Random isotopes in a harmonic pyrochlore lattice: the zero-point energy

Atoms of mass 1 on an infinite pyrochlore lattice move in three dimensions. A spring along the unit vector d costs ½K(d·(x_i − x_j))², with K = 1 to first neighbours (3 springs per atom). Independently, with probability 1/2, each atom has its mass multiplied by 4.
Bound the quantum ground-state energy per atom, e, with ħ = 1.

Bounds and ranges, including those in percent, are rounded outwards (lower ends down, upper ends up). Gaps and other percentages come from the printed bounds.

Let ξ = 1 or 1/4 be the factor on an atom's inverse mass, so that ξ_k = ⟨ξᵏ⟩ = 5/8, 17/32, 65/128, 257/512, 1025/2048. With D the force-constant matrix in mass-weighted coordinates, e = ½ tr √D per atom. This is 1.8028 to 1.8214 if every ξ = 1, and 0.9014 to 0.9107 if every ξ = 1/4. It is jointly concave in the ξ's and, as a trace norm, jointly convex in their square roots. By Jensen's inequality, the uniform crystal with ξ = 5/8 gives e ≤ 1.440, and that with ξ = 9/16 = ⟨√ξ⟩² gives e ≥ 1.352. The latter is also the energy of two pure domains, up to rounding.

At most μ₀ = 3 modes per atom can have ω > 0. The moments μ_k = tr Dᵏ per atom are sums over closed walks on the atoms. Staying has the matrix weight Σ K ddᵀ/m, and stepping along a spring −K ddᵀ/m. Using one atom j times brings a factor ξ_j:
μ₁ = 6ξ₁ = 15/4
μ₂ = 18ξ₂ + 6ξ₁² = 381/32
μ₃ = 66ξ₃ + 54ξ₁ξ₂ + (3/2)ξ₁³ = 53055/1024
μ₄ = 258ξ₄ + 264ξ₁ξ₃ + 114ξ₂² + 54ξ₁²ξ₂ + ¾ξ₁⁴ = 4207203/16384
μ₅ = 1026ξ₅ + 1290ξ₁ξ₄ + 1080ξ₂ξ₃ + (795/2)ξ₁²ξ₃ + 375ξ₁ξ₂² + (165/4)ξ₁³ξ₂ ≈ 1359.905

Now 2e sums ω over the modes, and μ_k sums ω²ᵏ. By Hölder's inequality, e ≤ ½√(μ₀μ₁) ≤ 1.678 and e ≥ ½√(μ₁³/μ₂) ≥ 1.052. Polynomials that are nonnegative for ω ≥ 0 and have no odd power beyond ω, summed over the modes, do better:
(ω − 1)²(ω − 2)²(ω² + 6ω + 11) = ω⁶ − 12ω⁴ + 75ω² − 108ω + 44 ≥ 0, so 216e ≤ 44μ₀ + 75μ₁ − 12μ₂ + μ₃, or e ≤ 1.492.
ω(ω − 1.5)²(ω − 2)²(244ω³ + 1708ω² + 4309ω + 4116) = 244ω⁸ − 3194ω⁶ + 16155.25ω⁴ − 47655ω² + 37044ω ≥ 0, so 74088e ≥ 47655μ₁ − 16155.25μ₂ + 3194μ₃ − 244μ₄, or e ≥ 1.203.

Such polynomials with n double roots need the moments up to μ_2n, and the best roots are Gauss nodes. The moments are exact, from an expansion in the fluctuations of ξ with the listed number of terms.
n | μ_2n/μ_(2n−1) | terms | e ≥ | e ≤ | gap/upper bound | seconds from n − 1 to n
2 | 4.96 | 2652 | 1.238 | 1.468 | 16% | 0.005
3 | 5.52 | 22044 | 1.293 | 1.424 | 9.2% | 0.03
4 | 5.83 | 172452 | 1.317 | 1.400 | 5.9% | 0.2
5 | 6.03 | 1317900 | 1.336 | 1.391 | 4.0% | 3
The moments haven't caught up with the lower bound from uniform crystals, and 1.352 ≤ e ≤ 1.391.

The random mixture lies at most 2.9% above two pure domains. At other probabilities, with n = 4 or the domains for the lower bound:
probability | μ₁ | μ₂ | e ≥ | e ≤ | excess over domains
0.1 | 5.55 | 21.44625 | 1.712 (domains) | 1.756 | at most 2.6%
0.25 | 4.875 | 17.742 | 1.577 (domains) | 1.624 | at most 3.0%
0.75 | 2.625 | 6.4921875 | 1.126 (domains) | 1.169 | at most 3.8%
0.9 | 1.95 | 3.44625 | 0.991 (domains) | 1.029 | at most 3.8%